The equation of state of the extended Hubbard model on a two-dimensional net with hexagons, 8-rings and four sites per cell

Spin-½ electrons move on an infinite two-dimensional lattice with sites A, B, C and D in each cell. Each cell's bonds, with the far end's cell offset in brackets, are of three types:
  α: A–B, A–D
  β: C–D, B–C(1,1)
  γ: B–D(1,0), D–B(1,0)
Coordination numbers are 2 for A and C, and 4 for B and D.

  H = Σ_bonds [−t T_ij + V n_i n_j] + Σ_sites U d_i,

with T_ij = Σ_σ (c†_iσ c_jσ + h.c.), n_i = n_i↑ + n_i↓ and d_i = n_i↑ n_i↓. Here t = 1, V = 2 and U = 4. Let e(n) be the ground-state energy per site at n electrons per site. What do bounds on it prove about the chemical potential, the charge gap at n = 3/4 and phase separation?

Bounds are rounded outwards (lower ones down, upper ones up), and the lines' intercepts down. Percentages come from the printed numbers.

Lower bounds come from Anderson's argument. In a symmetry-averaged state equivalent terms have equal means, so one cell of H − μ Σ n_i has the same mean as any cluster operator h with the same total coefficient for each type of term. That mean is at least the lowest level of h over all particle numbers. The equivalent sites are B ~ D. The coefficients are optimized on the sites A00 B00 D10 C11, and then on A00 B00 C00 D00 A10 B10 C10 D10, there with T_ij and S_i·S_j allowed on further pairs (S_i the spin at i), in 6 s a point. Sites are named by position, so B10 is site B of cell (1,0). Upper bounds are from mean-field states or strips in matrix-product states of bond dimension up to 64. The gap between the two is given relative to the energy that the upper bound gains over uncorrelated sites, filled at random so as to minimize just the on-site terms.

At n = 3/4, with sites numbered from 1 as listed, the coefficients on four sites, at μ = 3.7, round to
  h = −2 T_12 − 2 T_24 − 2 T_23 + 4 d_1 + 7.88 d_2 + 0.12 d_3 + 4 d_4 + 4 n_1 n_2 + 4 n_2 n_4 + 4 n_2 n_3 − 3.7 n_1 − 6.09 n_2 − 1.31 n_3 − 3.7 n_4.
With 0, 1, 2, … electrons the lowest levels are about 0.00, −8.37, −12.018, −12.021, −12.026, −11.65, −10.91, 7.97, 34.40. The proved minimum gives e ≥ [−12.0259 + 3.7 × 3]/4 ≥ −0.232. A separate certificate, not shown, has less rounded coefficients, and its own minimum over all particle numbers gives −0.231.

The table's other lower bounds, including all those on 8 sites, come from separate certificates that are not shown. Unless stated otherwise, what follows uses the better lower bound in each row. Each certificate holds at every density, as a line of slope μ below e(n).
n | lower bound, 4 sites | lower bound, 8 sites | upper bound | uncorrelated sites | gap | the better bound's line
1/4 | −0.810 | −0.749 | −0.474 | 0.188 | 42% | −0.35 − 1.598n
1/2 | −0.934 | −0.764 | −0.416 | 0.750 | 30% | −1.162 + 0.796n
3/4 | −0.231 | −0.165 | 0.261 | 1.688 | 30% | −2.988 + 3.763n
1 | 1.010 | 1.053 | 1.347 | 3.000 | 18% | −4.653 + 5.706n
5/4 | 2.919 | 3.007 | 3.473 | 5.688 | 21% | −8.847 + 9.483n
3/2 | 5.765 | 5.826 | 6.496 | 8.750 | 30% | −13.806 + 13.088n
7/4 | 10.403 | 10.427 | 10.737 | 12.188 | 21% | −26.182 + 20.919n
Exactly, e(0) = 0 and e(2) = 16.

Since e is convex, its slopes on either side of n lie between those of any chords to a lower and a higher density. The best chords give:
  n = 1/4: μ ≥ (−0.749 − 0)/0.25 ≥ −3.00 and μ ≤ (−0.416 + 0.749)/0.25 ≤ 1.34
  n = 1/2: μ ≥ (−0.764 + 0.474)/0.25 ≥ −1.16 and μ ≤ (0.261 + 0.764)/0.25 ≤ 4.10
  n = 3/4: μ ≥ (−0.165 + 0.416)/0.25 ≥ 1.00 and μ ≤ (1.347 + 0.165)/0.25 ≤ 6.05
  n = 1: μ ≥ (1.053 − 0.261)/0.25 ≥ 3.16 and μ ≤ (3.473 − 1.053)/0.25 ≤ 9.68
  n = 5/4: μ ≥ (3.007 − 1.347)/0.25 ≥ 6.64 and μ ≤ (6.496 − 3.007)/0.25 ≤ 13.96
  n = 3/2: μ ≥ (5.826 − 3.473)/0.25 ≥ 9.41 and μ ≤ (10.737 − 5.826)/0.25 ≤ 19.65
  n = 7/4: μ ≥ (10.427 − 6.496)/0.25 ≥ 15.72 and μ ≤ (16 − 10.427)/0.25 ≤ 22.30
The charge gap at n = 3/4, the jump of the slope, is at most 6.05 − 1.00 = 5.05. Chords cannot show that it is positive.

If two densities coexist, e is linear between them. That rules out these pairs, and any that enclose them:
  0 and 1/2: mixed with weights 1/2 and 1/2, they have energy at least −0.382, but e(1/4) ≤ −0.474;
  1/4 and 1: mixed with weights 2/3 and 1/3, they have energy at least −0.149, but e(1/2) ≤ −0.416;
  3/4 and 5/4: mixed with weights 1/2 and 1/2, they have energy at least 1.421, but e(1) ≤ 1.347;
  5/4 and 7/4: mixed with weights 1/2 and 1/2, they have energy at least 6.717, but e(3/2) ≤ 6.496;
  3/2 and 2: mixed with weights 1/2 and 1/2, they have energy at least 10.913, but e(7/4) ≤ 10.737.

At a given μ the density minimizes e − μn. A line a + sn and a trial value Φ of e − μn then require a + (s − μ)n ≤ Φ.
  At μ = 3 the state with n = 3/4 reaches −1.989, so n ≥ (−1.989 + 1.162)/(0.796 − 3) ≥ 0.37 and n ≤ (−1.989 + 4.653)/(5.706 − 3) ≤ 0.99.
  At μ = 7.5 the state with n = 1 reaches −6.153, so n ≥ (−6.153 + 2.988)/(3.763 − 7.5) ≥ 0.84 and n ≤ (−6.153 + 8.847)/(9.483 − 7.5) ≤ 1.36.
  At μ = 12 the state with n = 5/4 reaches −11.527, so n ≥ (−11.527 + 4.653)/(5.706 − 12) ≥ 1.09 and n ≤ (−11.527 + 26.182)/(20.919 − 12) ≤ 1.65.
  At μ = 16.5 the state with n = 3/2 reaches −18.254, so n ≥ (−18.254 + 8.847)/(9.483 − 16.5) ≥ 1.34 and n ≤ (−18.254 + 26.182)/(20.919 − 16.5) ≤ 1.80.